Extinction rate of two strains with mutation

Each site of an infinite chain is empty (0) or holds a particle (of strain A or B). Strings of adjacent sites change as follows:
A → 0 at rate 1
B → 0 at rate 1.5
A → B at rate 0.25
B → A at rate 1
A0 → AA and 0A → AA at rate 0.5 each
B0 → BB and 0B → BB at rate 0.5 each
AB → AA and BA → AA at rate 0.5 each
Bound the gap α above the empty state: the supremum of the rates at which the mean particle number decays exponentially from every finite start.

Bounds are rounded outwards (lower ones down, upper ones up). Percentages come from the printed bounds.

Let [w] count the occurrences of a pattern w, with * for any site, and let a prime denote the expected rate of change. Empty sites can be eliminated, as in [A0] = [A] − [AA] − [AB]. Then
[A]′ = −0.25[A] + [B] − [AA]
[B]′ = 0.25[A] − 1.5[B] − [AB] − [BA] − [BB]
[AA]′ = [A] − 3.5[AA] + [AB] + [BA] + [A*A] − [AAA]
[AB]′ = 0.25[AA] − 4.25[AB] + [BB] + [A*B] − [AAB] − 0.5[ABA] − 0.5[ABB]
[BA]′ = 0.25[AA] − 4.25[BA] + [BB] − 0.5[ABA] + [B*A] − [BAA] − 0.5[BBA]
[BB]′ = [B] − 0.25[AB] − 0.25[BA] − 6[BB] − 0.5[ABB] + [B*B] − [BAB] − 0.5[BBA] − [BBB]

Lower bounds. These equations need not close. It is enough to find a combination F, at least a multiple of the particle number, with F′ ≤ −γF in every finite configuration; then α ≥ γ.
- F = 10[A] + 7[B] has F′ = −0.75[A] − 0.5[B] − 10[AA] − 7[AB] − 7[BA] − 7[BB]. On the configurations A, B, AA, AB, BA, BB, −F′/F is 0.075, 0.071, 0.575, 0.485, 0.485, 0.571. In general −F′ − 0.071F = 0.04[A] + 0.003[B] + 10[AA] + 7[AB] + 7[BA] + 7[BB] ≥ 0, so α ≥ 0.071.
- F = 100[A] + 73[B] − 37[AA] − 27[AB] − 27[BA] − 23[BB] = 63[A] + 50[B] + 27[0A] + 23[0B] + 10[A0] + 6[AB] has F′ = −43.75[A] − 32.5[B] + 16[AA] + 10.5[AB] + 10.5[BA] + 11[BB] − 37[A*A] − 27[A*B] + 37[AAA] + 27[AAB] + 27[ABA] + 25[ABB] − 27[B*A] − 23[B*B] + 27[BAA] + 23[BAB] + 25[BBA] + 23[BBB]. On the configurations A, B, AA, AB, BA, BB, −F′/F is 0.44, 0.45, 0.44, 0.45, 0.45, 0.44. In general −F′ − 0.43F = 0.66[A] + 0.09[A0] + 2.31[AB] + 2.22[BA] + 1.11[0B0] + 1.11[0BB] + 37[A0A] + 27[A0B] + 8.89[ABA] + 2[ABB] + 27[B0A] + 23[B0B] + 0.89[BBA] ≥ 0, so α ≥ 0.43.

Upper bounds. Ending the process once its particles span more than 2 sites only speeds the decay. The shapes A, B, AA, AB, BA, BB then have the generator G = [[−2.25,0.25,1,0,0,0], [1,−3.5,0,0,0,1], [2,0,−3.5,0.25,0.25,0], [1.5,1,1.5,−5.25,0,0.25], [1.5,1,1.5,0,−5.25,0.25], [0,3,0,1,1,−6]]. The vector f = (36, 27, 36, 34, 34, 30) has −Gf = (38.25, 28.5, 37, 36, 36, 31) ≤ 1.07f, so α ≤ 1.07. Widths 1, 2, 3, 5, 7 with f optimized give 2.08, 1.06, 0.725, 0.529, 0.482 (the last in 2 s).

An F with F′ ≥ −γF likewise gives α ≤ γ. Linear programs over the patterns up to each length, verified in integers, give:
length | α ≥ | α ≤ | seconds
1 | 0.0746 | 1.08 | 0.2
2 | 0.439 | 0.640 | 0.2
3 | 0.459 | 0.539 | 0.3
4 | 0.463 | 0.499 | 0.9
5 | 0.464 | 0.482 | 12

So 0.464 ≤ α ≤ 0.482, a width of 3.7% of the upper bound. Counts of single sites reach 15% of the upper bound.